Weighted cluster bounds for the two-orbital Kanamori model on the chain at n = 2

Spin-½ electrons move on an infinite one-dimensional lattice. Each site i also has a second orbital, labelled i′. The bonds are j–(j+1). Each site has two bonds.

  H = Σ_bonds [−t T_ij − t′ T_i′j′] + Σ_sites [(U/2) q_i² + (U₂/2) q_i′² + ε′ q_i′ + U′ q_i q_i′ − J_H(2 S_i·S_i′ + (1/2) q_i q_i′ − P_ii′)],

with T_ij = Σ_σ (c†_iσ c_jσ + h.c.), q_i = n_i − 1, S_i the spin at i and P_ij = c†_i↑ c†_i↓ c_j↓ c_j↑ + h.c. Here t = 1, t′ = 1, U = 2, U₂ = 2, ε′ = 2, U′ = 1 and J_H = 0.5. There are n = 2 electrons per site, and e is the ground-state energy per site. How well do clusters of 2 to 4 sites bound e from below?

Bounds are rounded outwards (lower ones down, upper ones up), and levels are rounded down unless marked “about”. Unless stated otherwise, gaps and percentages come from the printed numbers.

Single bonds. Sharing each site's terms equally among its bonds writes H as a sum of two-site operators h.
  1 per cell: h = −(T_12 + T_1′2′) + 0.5(q_1² + q_1′² + q_2² + q_2′²) + 0.375(q_1 q_1′ + q_2 q_2′) − 0.5(S_1·S_1′ + S_2·S_2′) + 0.25(P_11′ + P_22′) + (q_1′ + q_2′). With N = 0 to 8 electrons the lowest levels are 0.75, −1.125, −2.5685, −3.0831, −3.1656, −2.0831, −0.5685, 1.875 and 4.75.
A bond holds N = 4 on average, and that level lies on the levels' lower convex hull, so e ≥ −3.1656.

Upper bounds come from trial states. Uncorrelated sites, filled at random so as to minimize just the on-site terms, have energy about −0.8116. A Hartree–Fock state with no appreciable local spins and about equal densities on all sites gives e ≤ −1.8506. Matrix-product states of bond dimension 16, 40 and 100 give e ≤ −1.8700, −1.9400 and −1.9726. A gap is the distance from a lower bound to −1.9726, relative to the energy −0.8116 + 1.9726 = 1.1610 gained over the uncorrelated sites.

Anderson's clusters. Averaging a ground state over the lattice's symmetries keeps its energy and gives equivalent terms equal means. So if a cluster operator h has the same total coefficient, for each type of term, as one cell of H − μ Σ (q_i + q_i′), then e = ⟨h⟩, which is at least the lowest level λ of h over all sectors of particle number and Sᶻ. Each bound has its own best μ, and a cluster's means refer to a mixture of the lowest states of h with the right density. The table gives the lower bound on e when each total is shared equally, and when the shares are optimized.
row | sites | bonds | largest sector | equal weights | optimized | gap | seconds
(a) | 0 1 2 | 2 | 400 | −2.5689 | −2.4324 | 40% | 0.5
(b) | 0 1 2 3 | 3 | 4900 | −2.2631 | −2.1643 | 17% | 12

Number the sites as listed, from 1. Row (a) has bonds 12 23. In its certificate, at μ = 1, h is the sum over rows of the coefficient times the average of the operators.
operators | equal share | mean at equal shares (uncertified) | optimized coefficient, rounded
q_i², total 1:
  q_1², q_3² | 2/3 | 0.55 | 0.36
  q_2² | 1/3 | 0.43 | 0.64
q_i′², total 1:
  q_1′², q_3′² | 2/3 | 0.55 | 0.36
  q_2′² | 1/3 | 0.43 | 0.64
q_i q_i′, total 0.75:
  q_1 q_1′, q_3 q_3′ | 2/3 | −0.27 | 0.23
  q_2 q_2′ | 1/3 | −0.05 | 0.52
S_i·S_i′, total −1:
  S_1·S_1′, S_3·S_3′ | 2/3 | 0.03 | −0.31
  S_2·S_2′ | 1/3 | 0.02 | −0.69
P_ii′, total 0.5:
  P_11′, P_33′ | 2/3 | −0.05 | 0.13
  P_22′ | 1/3 | −0.02 | 0.37
q_i′, total 1:
  q_1′, q_3′ | 2/3 | −0.46 | 0.3
  q_2′ | 1/3 | −0.07 | 0.7
q_i, total −1:
  q_1, q_3 | 2/3 | 0.46 | −0.3
  q_2 | 1/3 | 0.07 | −0.7
The terms that leave no choice add −(T_12 + T_23)/2 − (T_1′2′ + T_2′3′)/2.
With 0, 1, 2, … electrons the lowest levels are about 2.75, 0.60, −0.82, −1.50, −1.99, −2.30, −2.432, −2.30, −1.99, −1.50, −0.82, 0.60, 2.75. The proved minimum gives e ≥ −2.4324. Equal weights let ⟨q_1⟩ exceed ⟨q_2⟩ by 0.39, and the optimum brings both to about 0.33.

Reweighting (a) gains 0.1365, or 23% of its gap at equal weights. By the unrounded bounds of separate runs, reweighting only q_i′ with q_i gives 78% of that gain, only q_i q_i′ gives 57%, only q_i² with q_i′² gives 22%, only P_ii′ gives 2% and only S_i·S_i′ gives under 1%. Reweighting all but q_i′ with q_i gives 62%, all but q_i q_i′ gives 96%, all but q_i² with q_i′² gives 86%, all but P_ii′ gives 97% and all but S_i·S_i′ gives 97%.

The gap 0.4598 of (a) splits among the terms of H by the difference of their uncertified means:
term | coefficient per site | mean in the bound | in the best trial state | part of the gap
T_ij | −1 | 1.2796 | 1.0728 | 0.207
T_i′j′ | −1 | 1.2796 | 1.0728 | 0.207
q_i² | 1 | 0.4770 | 0.4453 | −0.032
q_i′² | 1 | 0.4770 | 0.4453 | −0.032
q_i q_i′ | 0.75 | −0.1594 | −0.1345 | 0.019
S_i·S_i′ | −1 | 0.0276 | 0.0377 | −0.010
P_ii′ | 0.5 | −0.0350 | −0.0352 | −0.0001
q_i′ | 2 | −0.3313 | −0.2807 | 0.101

Result: −2.1643 ≤ e ≤ −1.9726, a gap of 17%. The lower bound comes from row (b), by a separate certificate that is not shown. The best mean-field energy found, −1.8506, is too high by 0.1220 to 0.3137.